Three qubits on a triangle with XX coupling, and one mode with tilted coupling

With Pauli matrices X, Y, Z and an untruncated oscillator a, in units of a's quantum,
H = 1.5(Z₁ + Z₂ + Z₃) + 0.25(X₁X₂ + X₁X₃ + X₂X₃) + a†a + (0.2(X₁ − Z₂ + X₃) + 0.1(Z₁ + Z₃) − 0.4X₂)(a + a†).
Bound the ground energy E from below, by sums of squares and by constraints on the ground state's moments.

Bounds are rounded outwards (lower ones down, upper ones up). Gaps and percentages come from the printed numbers.

H is real and commutes with the relabelling (3 → 1, 1 → 3). A Ritz state with up to 8 quanta gives E ≤ −4.60496735, which is S ≈ 0.0762 below the uncoupled level at −4.52872. Dropping the square A†A with A = 0.2(X₁ − Z₂ + X₃) + 0.1(Z₁ + Z₃) − 0.4X₂ + a leaves −0.3 + 1.5(Z₁ + Z₂ + Z₃) + 0.41(X₁X₂ + X₂X₃) + 0.08(X₁Z₂ + Z₁X₂ + X₂Z₃ + Z₂X₃) + 0.04(Z₁Z₂ − X₁Z₃ − Z₁X₃ + Z₂Z₃) + 0.17X₁X₃ − 0.02Z₁Z₃, so E ≥ −4.8073, a gap of 2.7 S.

Any other squares A†A may be dropped too, if what remains acts on the qubits alone. Letting A combine a, a† and qubit operators of the same symmetry gives −4.6063, closing 99% of that gap. Further terms in A, the best pair first, with the runners-up in brackets:
Z₁X₂Z₃a and Z₁X₂Z₃a†: −4.60534, 99.8% closed (in their place, the pair with X₂a would reach about −4.60539 and that with Z₂a −4.60553).

Pruned and rounded, such a certificate is H = R + Σ Qᵢⱼvᵢ†vⱼ, with Q positive semidefinite and given by its lower triangle:
v = (X₁ + X₃, i(Y₁ + Y₃), Z₁ + Z₃, X₂, iY₂, Z₂, a, a†),
Q = [0.11; −0.113, 0.122; 0.019, −0.015, 0.011; −0.213, 0.222, −0.038, 0.429; 0.217, −0.233, 0.029, −0.436, 0.458; −0.044, 0.037, −0.02, 0.088, −0.072, 0.041; 0.128, −0.081, 0.095, −0.257, 0.157, −0.185, 0.941; 0.072, −0.081, 0.005, −0.143, 0.157, −0.015, 0, 0.059].
Expanding reproduces H's terms with oscillators, here up to adjoints and relabelling:
X₁a: 0.128 + 0.072 = 0.2
Z₁a: 0.095 + 0.005 = 0.1
X₂a: −0.257 − 0.143 = −0.4
Z₂a: −0.185 − 0.015 = −0.2
a†a: 0.941 + 0.059 = 1
iY₁a: 0.081 − 0.081 = 0
iY₂a: −0.157 + 0.157 = 0
What remains is R = −1.473 + 0.03(X₁ + X₃) + 1.274(Z₁ + Z₃) + 0.144X₂ + 0.628Z₂ + 0.676(X₁X₂ + X₂X₃) + 0.088(X₁Z₂ + Z₂X₃) + 0.466(Y₁Y₂ + Y₂Y₃) + 0.076(Z₁X₂ + X₂Z₃) + 0.04(Z₁Z₂ + Z₂Z₃) + 0.03X₁X₃ − 0.038(X₁Z₃ + Z₁X₃) − 0.244Y₁Y₃ − 0.022Z₁Z₃, whose lowest eigenvalue gives E ≥ −4.622. This short version closes 92% of the first gap.

Allowing every A that is linear in the oscillator is the same as minimizing ⟨H⟩ over moments of degree 2 with all ⟨A†A⟩ ≥ 0, and gives −4.60496736. An eigenstate also has ⟨[H, O]⟩ = 0.
A ground state has ⟨O†[H, O]⟩ ≥ 0 as well, since O cannot lower its energy. One case limits the fourth moment:
O = a²: ⟨0.4(X₁a†²a − Z₂a†²a + X₃a†²a) + 0.2(Z₁a†²a + Z₃a†²a) − 0.8X₂a†²a + 2a†²a²⟩ ≤ 0.

With O running over the products whose commutator fits the degree, and ⟨Oᵢ†[H, Oⱼ]⟩ a positive matrix, these constraints leave the bound at −4.60496736, a gap of 1.3e-7 S, both at degree 2 (127 moments, 0.1 s) and at degree 4 (311 moments, 4 s). The solver's residuals are bounded with the ground state's ‖aᵏψ‖ ≤ 1.2ᵏ, which follows from taking those powers for O. Maximizing ⟨H⟩ under all the constraints gives E ≤ −4.6049657 with no trial state.

With ⟨H⟩ held below the Ritz bound, the squares and commutators of degree 4, with the limits on fourth moments, enclose these moments of the equal mixture of ground states:
moment | optimum with squares of degree 2 (uncertified) | proved
⟨Z₁⟩ | −0.986 | [−0.9862, −0.9861]
⟨Z₂⟩ | −0.960 | [−0.9605, −0.9604]
⟨X₁X₂⟩ | −0.102 | [−0.1023, −0.1022]
⟨X₁X₃⟩ | −0.052 | [−0.0518, −0.0517]
⟨X₁a⟩ | −0.071 | [−0.0710, −0.0709]
⟨Z₁a⟩ | −0.023 | [−0.0231, −0.0230]
⟨X₂a⟩ | 0.138 | [0.1382, 0.1383]
⟨Z₂a⟩ | −0.011 | [−0.0111, −0.0110]
⟨a²⟩ | 0.086 | [0.0861, 0.0862]